Stretching zero-point energy of CuCl₂⁻

Consider the 2 bonds of CuCl₂⁻, leaving out all other motion: 1 and 2 are Cu–Cl (2.158 Å, a = 1.6 Å⁻¹). With Δrᵢ a bond's extension and aᵢ its Morse parameter, let xᵢ = aᵢΔrᵢ ∈ ℝ, pᵢ = −i∂/∂xᵢ and yᵢ = 1 − exp(−xᵢ). Wilson's kinetic matrix and B3LYP/def2-TZVPPD force constants, rounded and without couplings under 0.4%, give symmetric matrices g and f. In cm⁻¹, H = p·gp + y·fy, with

p·gp = 1.92(p₁² + p₂²) − 1.4p₁p₂,
y·fy = 14900(y₁² + y₂²) + 1700y₁y₂.

Bound its lowest eigenvalue E. All claims are about this model, not about experiment.

Bounds, including any figure marked "at least" or "at most", are rounded outwards (lower ones down, upper ones up); within lower bounds, ε and d·η/2 are rounded up, and the bonds' energies down, while the full N is shrunk slightly. The percentages below come from the printed numbers.

Uncoupled, each bond would be a Morse oscillator with energy √(gᵢᵢfᵢᵢ) − gᵢᵢ/4, in all 2·168.659 = 337.318. Since |2gᵢⱼpᵢpⱼ| ≤ ε(gᵢᵢpᵢ² + gⱼⱼpⱼ²) for ε = |gᵢⱼ|/√(gᵢᵢgⱼⱼ), and likewise for f, paying for the cross terms leaves the shares (0.635, 0.635) of the gᵢᵢ and (0.942, 0.942) of the fᵢᵢ. So E ≥ 2·130.5 = 261, and with one quantum in bond 1 the next level is at least 520.2.

Completing a square with any vector field F(x) gives p·gp ≥ div F − F·g⁻¹F. Take F = N(y − η) for a matrix N with diagonal d, so that div F = Σdᵢ(1 − yᵢ), and put η = f⁻¹d/2. What remains is a quadratic form, and

E ≥ tr N − d·η/2 whenever f − Nᵀg⁻¹N ⪰ 0.

For N = diag(138.6, 138.6) that matrix has the pivots 3360, 8.26, and E ≥ 277.2 − 0.61. The choice N = √(gf) makes the matrix vanish. Its trace is half the sum of the harmonic frequencies 277.2, 383.7, which before their rounding is at least 330.480. It has d = (165.24, 165.24) and η = (0.00525, 0.00525), whose unrounded values give d·η/2 ≤ 0.867. A rounded version that passes the test exactly is N = [165.23, −26.62; −26.62, 165.23], which gives 329.593.

From above, take the product of exp(−bᵢ(1 − mᵢ)xᵢ + bᵢyᵢ), with b = (88.09, 88.09) and means ⟨y⟩ = m = (0.00537, 0.00537). Its energy is 168.22 (kinetic) + 168.24 (variances) + 0.91 (m·fm). Ritz's method multiplies it by polynomials in y. Each distance below is to the best opposite bound, 329.63020 or 329.63032, relative to the anharmonic correction 0.867.

method | bound | distance | time
N diagonal | ≥ 276.59 | 6120% | 20 ms
N full (4 entries) | ≥ 329.613 | 2.0% | <1 ms
degree 0 (1 function) | ≤ 337.4 | 896% | 10 ms
degree 2 (6 functions) | ≤ 329.85 | 25% | 20 ms
degree 4 (15 functions) | ≤ 329.6381 | 0.91% | 10 ms
degree 6 (28 functions) | ≤ 329.63060 | 0.046% | 10 ms
degree 8 (45 functions) | ≤ 329.63032 | 0.014% | 20 ms

Temple's inequality, with the variance 0.02168 at degree 8 and the next level's bound 520.2, gives E ≥ 329.63020. That beats the full N. So 329.63020 ≤ E ≤ 329.63032 for CuCl₂⁻, and the uncoupled value is too high by at least 7.6.

Relative to the diagonal, bonds 1 and 2 are coupled by −0.365 in g and 0.057 in f, and their y's have correlation −0.216 in the Ritz state. Ignoring it costs at most 54 from below (N diagonal) and at most 7.8 from above (a product).

Gaps and ratios use the printed bounds unless stated. Intermediate decimals and uncertified values are each rounded from full precision. The final lower bound is from Temple's inequality. The rounded N that is printed proves less.